Sums of squares for the gap of a 5-state chain with a matrix-product ground state

On an infinite chain with the states |0⟩, |1⟩, |2⟩, |3⟩, |4⟩, Ω has amplitudes ⋯A(s₁)A(s₂)⋯, where
A(0) = [[1,0,0], [0,−1,0], [0,0,−1]]
A(1) = [[0,1,0], [0,0,−2], [−1,0,0]]
A(2) = [[1,0,0], [0,1,0], [0,0,2]]
A(3) = [[0,0,2], [1,0,0], [0,1,0]]
A(4) = [[0,0,1], [−1,0,0], [0,−1,0]]
In H = Σhᵢ, each h = P₁ + P₂ + 2P₃ acts on 2 adjacent sites. The P's project on the spans of these vectors:
P₁: |02⟩ − |20⟩; |00⟩ − |14⟩ + |31⟩; |13⟩ + |22⟩ + |31⟩; |00⟩ + |13⟩ + |14⟩ + |41⟩; 2|02⟩ − |13⟩ + |20⟩ + |22⟩ + |31⟩ + |41⟩
P₂: |33⟩ + |34⟩ + |43⟩ + |44⟩; |01⟩ − |10⟩ − |12⟩ + |21⟩ − |33⟩; |10⟩ + |21⟩ − |34⟩ − |43⟩ + |44⟩; |01⟩ + 2|12⟩ − |21⟩ + |34⟩ − |43⟩ − |44⟩; |01⟩ + |10⟩ − |12⟩ − |33⟩ − |34⟩ + 2|43⟩ + |44⟩
P₃: |03⟩ − |42⟩; |03⟩ + |04⟩ − |23⟩ − |24⟩; |03⟩ + |04⟩ + |30⟩ + |40⟩; |04⟩ + |23⟩ + |24⟩ − |32⟩; |03⟩ − |04⟩ + |11⟩ + |23⟩ + |40⟩; |03⟩ − 2|04⟩ − 2|11⟩ + 2|23⟩ − 2|24⟩ + 3|30⟩ − |32⟩ − 2|40⟩ + |42⟩
Bound the bulk gap Δ.

All bounds are rounded outwards (lower ones down, upper ones up). The percentage width comes from the printed bounds, as does the percentage after “at least”, which is rounded down.

The entries of A(s₁)A(s₂) give the 2-site states that occur in Ω:
(1,1): |00⟩ + |02⟩ + |13⟩ − |14⟩ + |20⟩ + |22⟩ − 2|31⟩ − |41⟩
(1,2): |01⟩ − |10⟩ + |12⟩ + |21⟩ + 2|33⟩ − 2|34⟩ + |43⟩ − |44⟩
(1,3): 2|03⟩ + |04⟩ − 2|11⟩ + 2|23⟩ + |24⟩ − 2|30⟩ + 4|32⟩ − |40⟩ + 2|42⟩
(2,1): −|03⟩ + |04⟩ + 2|11⟩ + |23⟩ − |24⟩ + |30⟩ + |32⟩ − |40⟩ − |42⟩
(2,2): |00⟩ − |02⟩ − 2|13⟩ + 2|14⟩ − |20⟩ + |22⟩ + |31⟩ − |41⟩
(2,3): 2|01⟩ + 2|10⟩ − 4|12⟩ − 2|21⟩ + 2|33⟩ + |34⟩ − 2|43⟩ − |44⟩
(3,1): |01⟩ − |10⟩ − |12⟩ − 2|21⟩ + |33⟩ − |34⟩ − |43⟩ + |44⟩
(3,2): −|03⟩ + |04⟩ − |11⟩ + 2|23⟩ − 2|24⟩ − |30⟩ + |32⟩ + |40⟩ − |42⟩
(3,3): |00⟩ − 2|02⟩ − 2|13⟩ − |14⟩ − 2|20⟩ + 4|22⟩ − 2|31⟩ + 2|41⟩
They span 9 of 25 dimensions. Products of length 2 span all 3×3 matrices and 3 sites have exactly 9 zero-energy states. So on any longer stretch those differ only by their end indices, and Ω is the infinite chain's only one.

The transfer map E(X) = ΣA(s)XA(s)ᵀ is [[2,1,5], [2,2,4], [1,2,5]] on X₁₁,X₂₂,X₃₃ and [[0,−2,1], [2,3,2], [−1,1,1]] on X₁₂,X₂₃,X₃₁ (likewise transposed). From (x − 8)(x² − x + 1)(x³ − 4x² + 6x − 13)² = 0 its top eigenvalue is λ = 8, with left eigenvector L = diag(10, 13, 34) and right R = diag(1, 1, 1). The next in modulus is 3.365, so the correlation length is 1.15.

One site has density matrix [[57,0,−71,0,0], [0,96,0,0,0], [−71,0,159,0,0], [0,0,0,87,−27], [0,0,0,−27,57]]/456. A single mode Σₓe^(ikx)(Oₓ − ⟨O⟩)Ω is orthogonal to Ω, so Δ is at most its energy f/S, where f and S are the Fourier sums over all x of ⟨O₀†HOₓ⟩ and of the connected Cₓ = ⟨O₀†Oₓ⟩. Cₓ and S come from unrounded values. The 9 best distinct bounds from the |s⟩⟨t| (all of these have ⟨O⟩ = 0), with k the best multiple of π/2 or π/3 for each O:
O | C₀, C₁, C₂ | f | k | S | Δ ≤
|1⟩⟨0| | 1/8, 1/456, 35/14592 | 0.1458 − 0.01151 cos k | 0 | 0.1381 | 0.973
|1⟩⟨2| | 53/152, 91/1824, 0.0271 | 0.3787 + 0.04451 cos k | 0 | 0.5422 | 0.781
|1⟩⟨3| | 29/152, 15/608, −0.0132 | 0.235 + 0.0478 cos k | π/2 | 0.218 | 1.08
|1⟩⟨4| | 1/8, −7/304, −5/1824 | 0.157 − 0.0404 cos k | 2π/3 | 0.152 | 1.17
|2⟩⟨1| | 4/19, 91/1824, 0.0271 | 0.35934 + 0.00071569 cos k | 0 | 0.40405 | 0.892
|2⟩⟨3| | 29/152, 161/3648, 165/4864 | 0.280 − 0.0180 cos k | 0 | 0.395 | 0.664
|2⟩⟨4| | 1/8, 101/3648, 3/2432 | 0.185 + 0.0163 cos k | 0 | 0.175 | 1.16
|3⟩⟨0| | 1/8, −1/192, 15/4864 | 0.203 − 0.0612 cos k | 0 | 0.127 | 1.12
|3⟩⟨2| | 53/152, 161/3648, 165/4864 | 0.5758 − 0.1293 cos k | 0 | 0.5531 | 0.808
Optimizing a plane wave of one tensor B that replaces the A's on 1, 2, 3 sites (36, 180, 900 parameters, 7 s) gives Δ ≤ 0.153, 0.142, 0.142 at k = 0.

Lower bounds. Let εₘ be the least nonzero level of m consecutive terms with open ends. Terms more than 1 apart commute, so their products are ≥ 0, and ‖h‖ ≤ 2. Squaring the block and adding its translates, as Knabe did, then gives Δ ≥ (mεₘ − 2)/(m − 1), which no length below makes positive. More flexibly, a semidefinite program makes Σᵢⱼhᵢhⱼ/(m − |i − j|) − γΣhᵢ/m + Y⊗1 − 1⊗Y ≥ 0 on the block, where Y acts on the excited states of m − 1 terms, within each class of strings that they connect. Over all translates Y cancels and only distant products are missing, so H² ≥ γH and Δ ≥ γ.
m | largest matrix | εₘ ≥ | unknowns in Y | γ | seconds
2 | 42 | 0.1854 | 51 | fails (≈ −0.44) | 0.05
3 | 209 | 0.1645 | 2301 | 0.111 | 7

What mattered at m = 3. Each version of that inequality is limited by a worst block state (uncertified), whose products at distance 0, 1, … add up to about the best γ, in units of its energy. With Y = 0 it has 28, 54, 18% of its energy on successive terms, whereas Y forces equal shares.
version | % of its energy in the leading parts of h | products by distance | γ
Y = 0 | P₃: 46, P₁: 29, P₂: 25 | 1.465, −1.893, 0.042 | none
no products beyond distance 1 | P₃: 40, P₂: 31, P₁: 29 | 1.404, −1.500 | none
full | P₂: 36, P₁: 33, P₃: 31 | 1.305, −1.235, 0.043 | 0.111
The best trial state puts 32, 37, 31% of its energy in P₁, P₂, P₃.

So 0.111 ≤ Δ ≤ 0.142, a width of 22% of the upper bound. The level ε₃ exceeds Δ by at least 15%. A ring of 6 sites has gap 0.141 (uncertified).